Vibrational levels v = 0 to 8 of ⁹Be³⁵Cl

The ²Σ⁺ state of ⁹Be³⁵Cl, not rotating and with electron spin ignored, is modelled in cm⁻¹ on the whole line by

H = −4.611 d²/dx² + V, V = 36450y² − 2300y³ + 3300y⁴ − 700y⁵, y = 1 − e⁻ˣ < 1.

Here x = 1.4(r − 1.824) for a bond length r in Å, and the reduced mass 7.1655 u gives the kinetic coefficient K = 4.611. V was fitted to CCSD(T)/def2-TZVPP energies from 1.56 to 2.27 Å (rms error 5 cm⁻¹ about its unrounded minimum) and made to keep a single well outside that range; the rounded numbers define H.

Enclose the eigenvalues E₀ < … < E₈. Could a single Morse curve have these 9 levels? All claims are about this model, not about experiment.

Bounds, including derived ones and any figure marked "at least", are rounded outwards (lower ones down, upper ones up). Unless stated otherwise, widths and differences come from the printed numbers.

A lower bound on E₈ from a trial function needs one on E₉ first. The Morse curve M = 36350(y − 0.002)² − 12 lies under V, since V − M ≈ 11.85 + 145.4y + 100y² − 2300y³ + 3300y⁴ − 700y⁵ is never negative for y ≤ 1 (Sturm's theorem). Its levels, 817.166(v + ½) − 4.611(v + ½)² − 12, are lower bounds by the min–max principle: E₀ ≥ 395.4, E₁ ≥ 1203.3, E₂ ≥ 2002.0, E₃ ≥ 2791.5, E₄ ≥ 3571.8, E₅ ≥ 4342.9, E₆ ≥ 5104.7, E₇ ≥ 5857.3, E₈ ≥ 6600.7 and E₉ ≥ 7334.9.

As trial functions take φ_v = exp(−(88.6 − v)x − 89.4e⁻ˣ) L_v^(177.2 − 2v)(178.8e⁻ˣ), with L a Laguerre polynomial. They are the eigenfunctions of a Morse curve close to 36853(y − 0.00336)², and their mean energies ε and variances σ² are rational. Kato's inequalities, ε − σ²/(β − ε) ≤ E_v ≤ ε + σ²/(ε − α) for E_(v−1) ≤ α < ε < β ≤ E_(v+1), pass each level's best bound so far to its neighbour. Going down, the first step is 6646.619 − 1756.8/(7334.9 − 6646.619) for E₈. Going up from E₀ ≤ 409.33, the first step is 1220.148 + 559.9/810.818 for E₁.

v | ε | σ² | lower | upper
0 | 409.328 | 245.6 | 409.02 | 409.33
1 | 1220.148 | 559.9 | 1219.44 | 1220.84
2 | 2022.100 | 633.1 | 2021.30 | 2022.89
3 | 2815.166 | 576.1 | 2814.43 | 2815.90
4 | 3599.329 | 493.3 | 3598.69 | 3599.96
5 | 4374.572 | 482.8 | 4373.94 | 4375.20
6 | 5140.879 | 635.2 | 5140.03 | 5141.71
7 | 5898.233 | 1034.3 | 5896.84 | 5899.61
8 | 6646.619 | 1756.8 | 6644.06 | 6648.98

Lehmann's method uses all functions at once: if (H − λ)(H − 7334.9) is negative on a j-dimensional space, at least j levels lie between λ and 7334.9, and as at most 9 lie below that, E_(9−j) > λ. Take exp(−(80.6 + k)x − 89.4e⁻ˣ) for k = 0, …, N − 1, which span φ₀ to φ₈ at N = 9. With Ritz values from above, the widths for some of the levels, in parts per million of the fundamental (811.0 cm⁻¹), are as follows. The first row is the table above, and the others are taken before rounding. Only the first row's time includes optimizing the exponents.

functions | E₀ | E₁ | E₄ | E₆ | E₇ | E₈ | time
one each | 380 | 1700 | 1600 | 2100 | 3400 | 6100 | 800 ms
N = 9 | <0.001 | 0.0017 | 15 | 270 | 620 | 2600 | 9 ms
N = 13 | <0.001 | <0.001 | <0.001 | 0.036 | 0.27 | 1.6 | 10 ms
N = 17 | <0.001 | <0.001 | <0.001 | <0.001 | <0.001 | <0.001 | 20 ms

For v = 2, 3 and 4, ε is provably below E_v (by up to 0.068), so the mean alone would have been a false upper bound. The best of these enclosures for ⁹Be³⁵Cl, rounded outwards, are:

v | E_v | E_v − 2E_(v−1) + E_(v−2)
0 | [409.03792, 409.03793] | –
1 | [1220.04420, 1220.04421] | –
2 | [2022.11463, 2022.11464] | [−8.93587, −8.93583]
3 | [2815.23363, 2815.23364] | [−8.95145, −8.95141]
4 | [3599.38626, 3599.38627] | [−8.96639, −8.96635]
5 | [4374.55814, 4374.55815] | [−8.98077, −8.98073]
6 | [5140.73548, 5140.73549] | [−8.99456, −8.99452]
7 | [5897.90504, 5897.90505] | [−9.00780, −9.00776]
8 | [6646.05413, 6646.05414] | [−9.02049, −9.02045]

A Morse spectrum has equal second differences, so these levels are not one. Extrapolating it from the lowest three gives 28E₂ − 48E₁ + 21E₀ for v = 8. That lies in [6646.88388, 6646.88485], and is too high by at least 0.82 cm⁻¹.

Gaps and ratios use the printed bounds unless stated. Intermediate decimals and uncertified values are each rounded from full precision.